Temple and Schur bounds for Cr₃Fe as a butterfly

Sites 1, 2, 3 are Cr³⁺ (s = 3/2); site 4 is Fe³⁺ (s = 5/2). H = Σ J Sᵢ·Sⱼ over 5 bonds (model values, cm⁻¹):
J = 18 on 1–2
J = 12 on 1–3
J = 10 on 1–4, 2–3, 2–4
Bound E(S), the lowest energy of total spin S, and find the ground state's spin.

Bounds are rounded outwards (lower ones down, upper ones up), and the squared elements w and the terms of Schur's sum are rounded up. Errors and differences come from the printed numbers.

With S(…) summing spins, H is H₀ = 18 S₁·S₂ + 10 S(1,2)·S(3,4) plus V = 2 S₁·S₃. If S(1,2) and S(3,4) have spins a and b, H₀ has Kambe's levels ε = 4 a(a+1) − 5 b(b+1) + 5 S(S+1) − 67.5. Also 2 S₁·S₃ ≥ −2×(3/2)×(3/2 + 1) = −7.5.

By Weyl, a sector's nth level is at least its nth ε − 7.5; ρ is this bound for n = 2. Its first Kambe state has ⟨H⟩ = η ≥ E, where each bond of V adds J × projection factors × the dot product of the groups it joins. V's squared elements w to other states follow from 6j symbols, and only nonzero ones are listed. Temple gives E ≥ η − Σw/(ρ − η) if η < ρ. The Schur complement gives E ≥ L if L < ρ and Σ w/(ε − 7.5 − L) ≤ η − L.

S = 2, 12 multiplets: (a, b) = (2, 4) at ε = −113.5, (1, 3) at −89.5, (3, 4) at −89.5, (2, 3) at −73.5, …
  η = −113.5 + 2×(1/2)×(3/8)×(−10) = −117.25, and ρ = −97.
  To (1, 3) at −89.5: w = 2²×81/56 < 5.786
  To (3, 4) at −89.5: w = 2²×45/128 < 1.407
  To (2, 3) at −73.5: w = 2²×135/448 < 1.206
  To (3, 3) at −49.5: w = 2²×9/896 < 0.04018
  Temple: E ≥ −117.25 − 8.43918/20.25 ≥ −117.667.
  Schur: L = −117.633 works, as 5.786/20.633 + 1.407/20.633 + 1.206/36.633 + 0.04018/60.633 ≤ 0.2805 + 0.0682 + 0.033 + 0.0007 = 0.3824 ≤ 0.383.

S = 1, 9 multiplets: (a, b) = (3, 4) at ε = −109.5, (2, 3) at −93.5, (1, 2) at −79.5, (3, 3) at −69.5, …
  η = −109.5 + 2×(1/2)×(3/8)×(−15) = −115.125, and ρ = −101.
  To (2, 3) at −93.5: w = 2²×405/448 < 3.617
  To (3, 3) at −69.5: w = 2²×405/1792 < 0.9041
  Temple: E ≥ −115.125 − 4.5211/14.125 ≥ −115.446.
  Schur: L = −115.4 works, as 3.617/14.4 + 0.9041/38.4 ≤ 0.2512 + 0.0236 = 0.2748 ≤ 0.275.

Diagonalization certifies −117.54844 ≤ E(2) ≤ −117.54843. Errors from that upper end, relative to η − E ≈ −117.25 + 117.54843 = 0.29843, with Schur and Ritz keeping the lowest Kambe states exactly:
  Weyl: ≥ −121 (1157%)
  Temple: ≥ −117.667 (40%)
  1 state: ≥ −117.633 (28%), ≤ −117.25 (100%)
  3 states: ≥ −117.5515 (1.0%), ≤ −117.526 (7.5%)
  5 states: ≥ −117.54861 (0.060%), ≤ −117.5466 (0.61%)
  9 states: ≥ −117.54844 (<0.01%), ≤ −117.54843 (<0.01%)
Second-order perturbation theory, −117.25 − 5.786/24 − 1.407/24 − 1.206/40 − 0.04018/64 ≈ −117.580, is too low by 11% of η − E.

For other spins Weyl gives E(3) ≥ −107 from (1, 4), E(0) ≥ −87 from (3, 3), E(4) ≥ −75 from (0, 4), and no less for the rest. So S = 2 is lowest, by between −115.4 + 117.54843 = 2.14843 and −115.125 + 117.54844 = 2.42344 cm⁻¹.